A donor with three different masses

The masses along x, y and z are 1, 5/3 and 10. In effective atomic units H = ½p_x² + 0.3p_y² + 0.05p_z² − 1/r. Enclose E, the second level with even parity under x → −x, even parity under y → −y and even parity under z → −z, in the 3D continuum.

Bounds are rounded outwards (lower ones down, upper ones up). Gaps and percentages come from the printed numbers.

Lowering every inverse mass to 0.1 leaves a Coulomb level with n = 2, so E ≥ −1/(2·0.1·2²) ≥ −1.2500.

To prove E ≥ ε, show that H − ε has at most one negative eigenvalue. For a share t of the kinetic energy, write H − ε = [t(p² + λ²)/2 − 1/r] + W. The bracket is diagonal in the Sturmians, which are Coulomb functions with the common exponent λ and ⟨1/r⟩ = 1. Its entries are tλn − 1, with n = radial nodes + ℓ + 1, so only the first few are negative. W is a sum of squares ‖Xψ‖². Projecting each Xψ on a few Sturmians can only lower it, and leaves a finite matrix (Bazley–Fox).

Take t = 0.1, λ = 3.6 and ε = −0.6481, so that W = 0.45p_x² + 0.25p_y² + 0.0001. Drop the last term, which is positive. Let c₁ to c₈ be ψ's coefficients on (nℓ, abs(m)) = (1s, 0), (2s, 0), (3s, 0), (3d, 2), (3d, 0), (4s, 0), (4d, 2), (4d, 0). The bracket is nonnegative on all others, and on these it gives
  −0.64c₁² − 0.28c₂² + 0.08c₃² + 0.08c₄² + 0.08c₅² + 0.44c₆² + 0.44c₇² + 0.44c₈².
Projected on n ≤ 3, the term in p_x² adds
  0.4860(c₁ + (√2/3)c₂ − (√3/3)c₃ − √2 c₄ + (√6/3)c₅ − (1/3)c₆ − (√3/3)c₇ + (1/3)c₈)²
  + 0.5400(c₂ − (√2/2)c₆ − (√6/2)c₇ + (√2/2)c₈)².
The term in p_y² adds
  0.2700(c₁ + (√2/3)c₂ − (√3/3)c₃ + √2 c₄ + (√6/3)c₅ − (1/3)c₆ + (√3/3)c₇ + (1/3)c₈)²
  + 0.3000(c₂ − (√2/2)c₆ + (√6/2)c₇ + (√2/2)c₈)².
The sum has the diagonal 0.116, 0.728, 0.332, 1.59, 0.584, 0.944, 1.95, 0.944. Eliminating c₈ down to c₁ gives the pivots 0.944, 1.89, 0.668, 0.525, 1.31, 0.114, 0.0045, −0.600. With only one negative pivot, E ≥ −0.6481.

Now every square is projected on n ≤ N + 1 and ℓ ≤ max ℓ + 1. The upper bound is Rayleigh–Ritz's on n ≤ N, with its own λ, and both are checked in interval arithmetic.
N | max ℓ | functions | λ | t | lower | upper | gap/binding | seconds, given λ
2 | 1 | 2 | 3.5 | 0.099 | −0.71 | −0.22 | 1.4 | 0.05
3 | 2 | 5 | 3.5 | 0.099 | −0.63 | −0.253 | 1.1 | 0.05
5 | 4 | 14 | 3 | 0.095 | −0.433 | −0.313 | 0.35 | 0.08
7 | 6 | 30 | 3 | 0.082 | −0.373 | −0.3349 | 0.11 | 0.09
10 | 9 | 70 | 3 | 0.077 | −0.3507 | −0.3426 | 0.023 | 0.1
14 | 10 | 154 | 4 | 0.043 | −0.3462 | −0.34430 | 0.0055 | 0.2
20 | 12 | 336 | 5 | 0.027 | −0.34516 | −0.34471 | 0.0013 | 0.3
28 | 15 | 672 | 6 | 0.019 | −0.34490 | −0.34477 | 3.8e-4 | 1
λ and t are only roughly tuned in each row, so a row can do worse than an earlier bound. The binding energy obeys 0.34477 ≤ −E ≤ 0.34490, and relative gaps use its lower end. The earlier lower bounds fall short of the best upper one by 263% (heaviest mass) and 88% (the worked projection).

At N = 14 and ε = −0.3462, W = 0.4785p_x² + 0.2785p_y² + 0.0285p_z² + 0.0022. Without the term in p_x², the bound is −0.98; without p_y², the bound is −0.82; without p_z², the bound is −0.50.

Keeping only the lowest angular momenta, at N = 14 and the same λ, with t searched afresh:
max ℓ | its weight in ψ at N = 28 (uncertified) | lower | upper
0 | 0.7862 | −0.61 | −0.22
2 | 0.1532 | −0.442 | −0.295
4 | 0.0460 | −0.369 | −0.328
6 | 0.0114 | −0.3509 | −0.3403
8 | 0.0026 | −0.3470 | −0.3435

The best Ritz function's moments (uncertified) are ⟨1/r⟩ ≈ 0.690, ⟨x²⟩ ≈ 2.20, ⟨y²⟩ ≈ 1.63, ⟨z²⟩ ≈ 1.42, ⟨p_x²⟩ ≈ 0.221, ⟨p_y²⟩ ≈ 0.326 and ⟨p_z²⟩ ≈ 2.72.

Other levels, bounded the same way:
sector | level | lower | upper | level − E ≥ | ≤
even in x, even in y, odd in z | 1 | −0.45667 | −0.45663 | −0.11190 | −0.11173
even in x, odd in y, even in z | 1 | −0.24325 | −0.24323 | 0.10152 | 0.10167
even in x, odd in y, odd in z | 1 | −0.15564 | −0.15562 | 0.18913 | 0.18928
even in x, even in y, even in z | 1 | −1.12129 | −1.12107 | −0.77652 | −0.77617

Varying the mass along z:
mass along z | binding at least | at most
3 | 0.21645 | 0.21659
7 | 0.29939 | 0.29956
10 | 0.34477 | 0.34490
14 | 0.39316 | 0.39399